Jaynes–Cummings–Hubbard model on the nbo net at filling 2

Each site of the infinite nbo net (the face and edge centres of a cubic lattice, with square-planar bonds) holds any number of photons a, and one two-level atom with lowering operator σ, so that n = a†a + σ†σ counts excitations. A site has 4 neighbours.
H = −Σ_⟨ij⟩ K_ij + Σ u_i, with K_ij = a_i†a_j + h.c. and u = −100(a†σ + σ†a).
Bound e, the lowest energy per site at mean density ⟨n⟩ = 2.

Bounds and percentage ranges are rounded outwards (lower ends down, upper ends up), and the tail's coefficients down. Gaps and other percentages come from the printed numbers.

Anderson's bound writes H as a sum of overlapping cluster Hamiltonians h, each at least its lowest level. A chemical potential handles the density: replacing u by v = u + 40n shifts e by 80. Each h conserves N = Σ n, so small N can be diagonalized (levels at or near the minimum are rounded down, to certified floors). For the tail of large N, h is bounded by a sum of one-site floors, since ±K_ij ≤ n_i + n_j, and a tangent to the lower polariton, −100√n, gives u ≥ −103 − (2500/103)n.
A bond has h = −K₁₂ + ¼(v₁ + v₂). For N = 0…6 the lowest levels are 0, −15.505, −30.099, −31.882, −32.4777, −31.884, −30.49. For whole n the floor is (302/103)n − 25.75 ≥ 2.9n − 25.75 on each end, so h ≥ 2.9N − 51.5, which is at least −31.2 from N = 7 on. So e ≥ −80 + 2 × (−32.4777) ≥ −144.956.

For the star of bonds around a site, let h be 0.55u + 21.7n at the centre, plus the mean of 0.45u + 18.6n − 2K over its 4 neighbours. For N = 0…12 the lowest levels are 0, −33.314, −40.053, −46.725, −53.328, −59.86, −61.927, −62.787, −63.307, −63.5594, −63.553, −63.279, −62.78, and none is below −62.091 from there to N = 28. For whole n the floor is 6.3504n − 56.65 ≥ 1.4n − 56.65 on the centre and (731/515)n − 11.5875 ≥ 1.4n − 11.5875 on each of 4 tips, so h ≥ 1.4N − 103, which is at least −62.4 from N = 29 on. The stars add up to H with u replaced by u + 40.3n, so e ≥ −80.6 − 63.5594 ≥ −144.160.

Trial states bound e from above. The best Gutzwiller product of one-site states that was found has probabilities P(0), P(1), … ≈ <0.001, 0.215, 0.589, 0.178, 0.017, 0.001, <0.001, … with |⟨a⟩| = 1.06 and |⟨σ⟩| = 0.38. From its unrounded amplitudes, on-site energy −139.219 and hopping −4.48 give e ≤ −143.699. Products of clusters of 2 sites, holding 1/4 of the bonds, give −143.729. Those of 3 sites, holding 1/3 of the bonds, give −143.740.

In the table, a cluster's bonds first have equal weights within a class, each with its share of its ends. Then each u, n and bond gets its own weight. The chemical potential is optimized for every entry. Sectors up to the listed N are certified one by one, on symmetric states, which hold the lowest level by Perron–Frobenius. An asterisk means that the tail's floor is reached, so a higher N could do better. Gaps from the reweighted bounds to −143.740 are relative to T = 4.49, the size of the hopping energy in the cluster product.
clusters | sites | N ≤ | states in the largest sector | e ≥ (equal) | e ≥ (reweighted) | gap | seconds
bonds | 2 | 18 | 37 | −144.956 | −144.956 | 27% | 0.07
pairs of adjacent bonds | 3 | 17 | 596 | −144.518 | −144.486 | 17% | 1
stars | 5 | 27 | 36742 | −144.164 | −144.152* | 9.2% | 15

For the stars, leaving the weights of n or of u unoptimized gives −144.162 or −144.164. With all weights free, also making equivalent sites agree on every P(n) up to n = 5 gives −144.146. Thus −144.146 ≤ e ≤ −143.740, and the Gutzwiller bound is too high by 0.91% to 10% of T.

With the hopping scaled by s, using reweighted pairs of adjacent bonds:
s | e ≥ | Gutzwiller e ≤
1/4 | −141.642 | −141.421
1/2 | −142.329 | −141.748
3/4 | −143.330 | −142.631
5/4 | −145.722 | −144.854
3/2 | −147.005 | −146.062
2 | −149.657 | −148.574
As e is concave in s, the true hopping energy at s = 1 is at least (−149.657 + 143.74)/1 = −5.917 and at most (−143.74 + 142.329)/0.5 = −2.822.